Proving Temple's hypothesis for ¹A₁g, ³Eu and ¹Eu in two electrons on charges 1/2, 1, 1, 1 and 1 (centred square, R = 2 bohr)

Two electrons move in the continuum around fixed point charges: X(2), X(3), X(4) and X(5) go round a square, at a distance R from X(1) at its centre, where R = 2. In atomic units Ĥ = h₁ + h₂ + 1/r₁₂, with h = −∇²/2 − (1/2)/r_X(1) − 1/r_X(2) − 1/r_X(3) − 1/r_X(4) − 1/r_X(5). Energies omit the Coulomb energy among the centres, 4·(1/2)/2 + 4·1/2.828 + 2·1/4 ≈ 2.914. The point group is D4h, with X(1) at (0, 0, 0) and X(2) at (2.00, 0, 0) and the others placed by symmetry. In each of the sectors ¹A₁g (totally symmetric), ³Eu (transforming like x) and ¹Eu, the levels are E₀ ≤ E₁ ≤ …, with each multiplet counted once. How much repulsion must a bound on E₁ keep for Temple's inequality to bound E₀?

Bounds are rounded outwards (lower ones and ρ down, upper ones up). Gaps and widths come from the printed numbers, and the gaps are rounded up.

For a normalized ψ of K symmetrized correlated Gaussians, λ = ⟨Ĥ⟩ is an upper bound and r = (Ĥ − λ)ψ is the residual. If λ < ρ ≤ E₁, then (Ĥ − E₀)(Ĥ − ρ) ≥ 0, which gives Temple's E₀ ≥ λ − ‖r‖²/(ρ − λ). Even with half its kinetic energy, h is certified to stay above −2.6. So with T the electrons' kinetic energy and any s > 0, Ĥ + c ≥ (T + s)/2 for c = 5.2 + s/2. Dividing the product by Ĥ + c discounts the residual's short wavelengths, and gives the weighted bound E₀ ≥ λ − μ(ρ + c)/(ρ − λ) for a certified μ ≥ 2⟨r|(T + s)⁻¹|r⟩. Both norms are rounded up far enough to cover the rounding of λ.

The states of h below −0.471 are counted by the eigenvalues above 1 of its Birman–Schwinger kernel. Expanding that in 1425 Sturmians, with a bound on the rest, shows that eigenvalue number 29 is at most 0.979, so there are only 28: 5×a₁g + 5×eu + 2×b₁g + 3×a₂u + 2×b₂g + 2×eg + b₂u + b₁u. Gaussian orbitals |i⟩ approximate those, and 2×eu + 2×a₁g + b₂g + eg more allow for correlation. Bounds on their residuals prove h ≥ Σ eᵢ|i⟩⟨i| − 0.471(1 − P), where P projects on all 37. These are the main ones used below, with their radius about the centre of charge, their mean inverse distance from each kind of centre (which shows where they sit) and their e:

orbital | √⟨r²⟩ | ⟨1/r_X(1)⟩ | ⟨1/r_X(2)⟩ | e
1a₁g | 1.76 | 0.81 | 0.53 | −2.0260
1eu | 2.26 | 0.52 | 0.54 | −1.6465
1b₁g | 2.53 | 0.45 | 0.56 | −1.3649
2a₁g | 2.8 | 0.68 | 0.42 | −1.1483
1b₂g | 3.1 | 0.38 | 0.37 | −0.9929
3a₁g | 3.5 | 0.34 | 0.31 | −0.8880
2eu | 4.3 | 0.30 | 0.29 | −0.8068
3eu | 3.7 | 0.33 | 0.35 | −0.7243

Without repulsion a configuration has its bare energy, the sum of its e. A state with an electron outside P is only known to lie above −2.0260 − 0.471 = −2.4970, a ceiling on every bound from these orbitals. Bazley's projection restores part of the repulsion: by Cauchy–Schwarz, 1/r₁₂ is at least the operator that is (Q r₁₂ Q)⁻¹ on a set Q of configurations and 0 elsewhere, so that replacement lowers every level. A bound is set either by an eigenvalue of the matrix inside Q or by something left outside. Q starts from the lowest two configurations. Each later step adds the lowest one outside if that holds the bound down, and otherwise the one that gains most at that step. The first few give a certificate: with their bare energies D on a diagonal and a rounded matrix M ≥ Q r₁₂ Q, completing squares in D + M⁻¹ − x leaves as many negative ones as there are eigenvalues below x. That is done with the exact M⁻¹ and shown rounded, without terms under 0.0005, and rounding M and x can leave it a little below the table's row for the same configurations. The conclusions use each table's last row, and not these short certificates. Each table also shows how far below λ the two bounds on E₀ fall with that ρ, rounded up.

¹A₁g has 7·8/2 (a₁g⊗a₁g) + 7·8/2 (eu⊗eu) + 2·3/2 (b₁g⊗b₁g) + 3·4/2 (a₂u⊗a₂u) + 3·4/2 (b₂g⊗b₂g) + 3·4/2 (eg⊗eg) + 1·2/2 (b₂u⊗b₂u) + 1·2/2 (b₁u⊗b₁u) = 79 configurations. With K = 128 (110 s), λ = −3.5625977, ‖r‖² = 0.00941, s = 1, c = 5.7 and μ = 2.90×10⁻⁶.

added to Q | its bare energy | ρ set by | ρ | ρ − λ | Temple gap | weighted gap
nothing |  | (1eu)² | −3.293 | 0.2695977 | 0.0350 | 0.0000259
(1a₁g)² | −2.0260 − 2.0260 = −4.0520 | (1eu)² | −3.293 | 0.2695977 | 0.0350 | 0.0000259
(1eu)² | −1.6465 − 1.6465 = −3.2930 | 1a₁g 2a₁g | −3.175 | 0.3875977 | 0.0243 | 0.0000189
1a₁g 2a₁g | −2.0260 − 1.1483 = −3.1743 | 1a₁g 3a₁g | −2.914 | 0.6485977 | 0.0146 | 0.0000125
1a₁g 3a₁g | −2.0260 − 0.8880 = −2.9140 | Q's matrix | −2.914 | 0.6485977 | 0.0146 | 0.0000125
1eu 2eu | −1.6465 − 0.8068 = −2.4533 | Q's matrix | −2.904 | 0.6585977 | 0.0143 | 0.0000124
(1b₁g)² | −1.3649 − 1.3649 = −2.7298 | Q's matrix | −2.897 | 0.6655977 | 0.0142 | 0.0000123
all 79 |  | Q's matrix | −2.866 | 0.6965977 | 0.0136 | 0.0000118

Dropping the repulsion already gives ρ > λ. For the first three, with x = −2.918:

rows of M | rows of M⁻¹, to four decimals | diagonal of D + M⁻¹ − x
2.30  −0.65  0.62 | 0.4828  0.0913  −0.0825 | −0.6512
−0.65  2.85  −0.65 | 0.0913  0.3870  0.0670 | 0.0120
0.62  −0.65  2.91 | −0.0825  0.0670  0.3762 | 0.1199

The quadratic form is about −0.651(v₁ − 0.140v₂ + 0.127v₃)² + 0.130(v₃ + 0.425v₂)² + 0.0012v₂². Outside Q nothing is below 1a₁g 3a₁g at −2.9140, so E₁ ≥ −2.918, against the table's −2.914.

³Eu has 7·7 (a₁g⊗eu) + 7·2 (eu⊗b₁g) + 7·3 (eu⊗b₂g) + 3·3 (a₂u⊗eg) + 3·1 (eg⊗b₂u) + 3·1 (eg⊗b₁u) = 99 configurations. With K = 128 (61 s), λ = −3.3253781, ‖r‖² = 0.0173, s = 1, c = 5.7 and μ = 1.05×10⁻⁵.

added to Q | its bare energy | ρ set by | ρ | ρ − λ | Temple gap | weighted gap
nothing |  | 1eu 1b₁g | −3.012 | 0.3133781 | 0.0553 | 0.0000901
1a₁g 1eu | −2.0260 − 1.6465 = −3.6725 | 1eu 1b₁g | −3.012 | 0.3133781 | 0.0553 | 0.0000901
1eu 1b₁g | −1.6465 − 1.3649 = −3.0114 | 1a₁g 2eu | −2.833 | 0.4923781 | 0.0352 | 0.0000612
1a₁g 2eu | −2.0260 − 0.8068 = −2.8328 | 1eu 2a₁g | −2.795 | 0.5303781 | 0.0327 | 0.0000576
1eu 2a₁g | −1.6465 − 1.1483 = −2.7948 | 1a₁g 3eu | −2.751 | 0.5743781 | 0.0302 | 0.0000540
1a₁g 3eu | −2.0260 − 0.7243 = −2.7503 | Q's matrix | −2.731 | 0.5943781 | 0.0292 | 0.0000525
1b₁g 3eu | −1.3649 − 0.7243 = −2.0892 | Q's matrix | −2.728 | 0.5973781 | 0.0290 | 0.0000523
all 99 |  | Q's matrix | −2.717 | 0.6083781 | 0.0285 | 0.0000515

Dropping the repulsion already gives ρ > λ. For the first three, with x = −2.732:

rows of M | rows of M⁻¹, to four decimals | diagonal of D + M⁻¹ − x
3.12  −0.40  −0.40 | 0.3289  0.0358  0.0296 | −0.6116
−0.40  3.64  0.04 | 0.0358  0.2787  0.0007 | −0.0007
−0.40  0.04  4.40 | 0.0296  0.0007  0.2300 | 0.1292

The quadratic form is about −0.612(v₁ − 0.059v₂ − 0.048v₃)² + 0.131(v₃ + 0.019v₂)² + 0.0013v₂². Outside Q nothing is below 1eu 2a₁g at −2.7948, so E₁ ≥ −2.7948.

¹Eu has 7·7 (a₁g⊗eu) + 7·2 (eu⊗b₁g) + 7·3 (eu⊗b₂g) + 3·3 (a₂u⊗eg) + 3·1 (eg⊗b₂u) + 3·1 (eg⊗b₁u) = 99 configurations. With K = 128 (53 s), λ = −3.161350, ‖r‖² = 0.0234, s = 1, c = 5.7 and μ = 2.18×10⁻⁵.

added to Q | its bare energy | ρ set by | ρ | ρ − λ | Temple gap | weighted gap
nothing |  | 1eu 1b₁g | −3.012 | 0.149350 | 0.157 | 0.000393
1a₁g 1eu | −2.0260 − 1.6465 = −3.6725 | 1eu 1b₁g | −3.012 | 0.149350 | 0.157 | 0.000393
1eu 1b₁g | −1.6465 − 1.3649 = −3.0114 | 1a₁g 2eu | −2.833 | 0.328350 | 0.0713 | 0.000191
1a₁g 2eu | −2.0260 − 0.8068 = −2.8328 | 1eu 2a₁g | −2.795 | 0.366350 | 0.0639 | 0.000173
1eu 2a₁g | −1.6465 − 1.1483 = −2.7948 | 1a₁g 3eu | −2.751 | 0.410350 | 0.0571 | 0.000157
1a₁g 3eu | −2.0260 − 0.7243 = −2.7503 | 1eu 1b₂g | −2.640 | 0.521350 | 0.0449 | 0.000128
1eu 1b₂g | −1.6465 − 0.9929 = −2.6394 | Q's matrix | −2.622 | 0.539350 | 0.0434 | 0.000125
all 99 |  | Q's matrix | −2.609 | 0.552350 | 0.0424 | 0.000122

Dropping the repulsion already gives ρ > λ. For the first three, with x = −2.609:

rows of M | rows of M⁻¹, to four decimals | diagonal of D + M⁻¹ − x
2.20  −0.56  −0.48 | 0.4931  0.1056  0.0534 | −0.5704
−0.56  2.60  0.03 | 0.1056  0.4073  0.0088 | 0.0049
−0.48  0.03  4.37 | 0.0534  0.0088  0.2346 | 0.0108

The quadratic form is about −0.570(v₁ − 0.185v₂ − 0.094v₃)² + 0.0244(v₂ + 0.766v₃)² + 0.0015v₃². Outside Q nothing is below 1eu 2a₁g at −2.7948, so E₁ ≥ −2.7948.

Below, E₀ is enclosed by λ and the smallest gap. Separate Ritz calculations bound E₁ from above. The width of E₀'s enclosure is given relative to the ionization energy (the ion's ground energy, from a separate trial function, less this level's upper bound: −2.026 + 3.562 = 1.536 for ¹A₁g, −2.026 + 3.325 = 1.299 for ³Eu, −2.026 + 3.161 = 1.135 for ¹Eu).

sector | leading configurations of E₀ → E₁ (uncertified) | E₀ | width | E₁ | E₁ − E₀
¹A₁g | (1a₁g)² (93%) → (1eu)² (75%) | [−3.5626095, −3.5625977] | 0.00077% | [−2.866, −2.844] | [0.696, 0.719]
³Eu | 1a₁g 1eu (98%) → 1eu 1b₁g (96%) | [−3.3254296, −3.3253781] | 0.0040% | [−2.717, −2.708] | [0.608, 0.618]
¹Eu | 1a₁g 1eu (91%) → 1a₁g 2eu (59%) | [−3.161472, −3.161350] | 0.011% | [−2.609, −2.602] | [0.552, 0.560]

The second Ritz value of ψ's Gaussians, −2.585 in ¹Eu, is above E₁ and would be a false ρ. The lowest triplet is ³Eu, as the same methods give ³B₁g ≥ −3.0320, ³A₂g ≥ −2.9427, ³A₂u ≥ −2.9017 and at least −2.8328 in every other sector.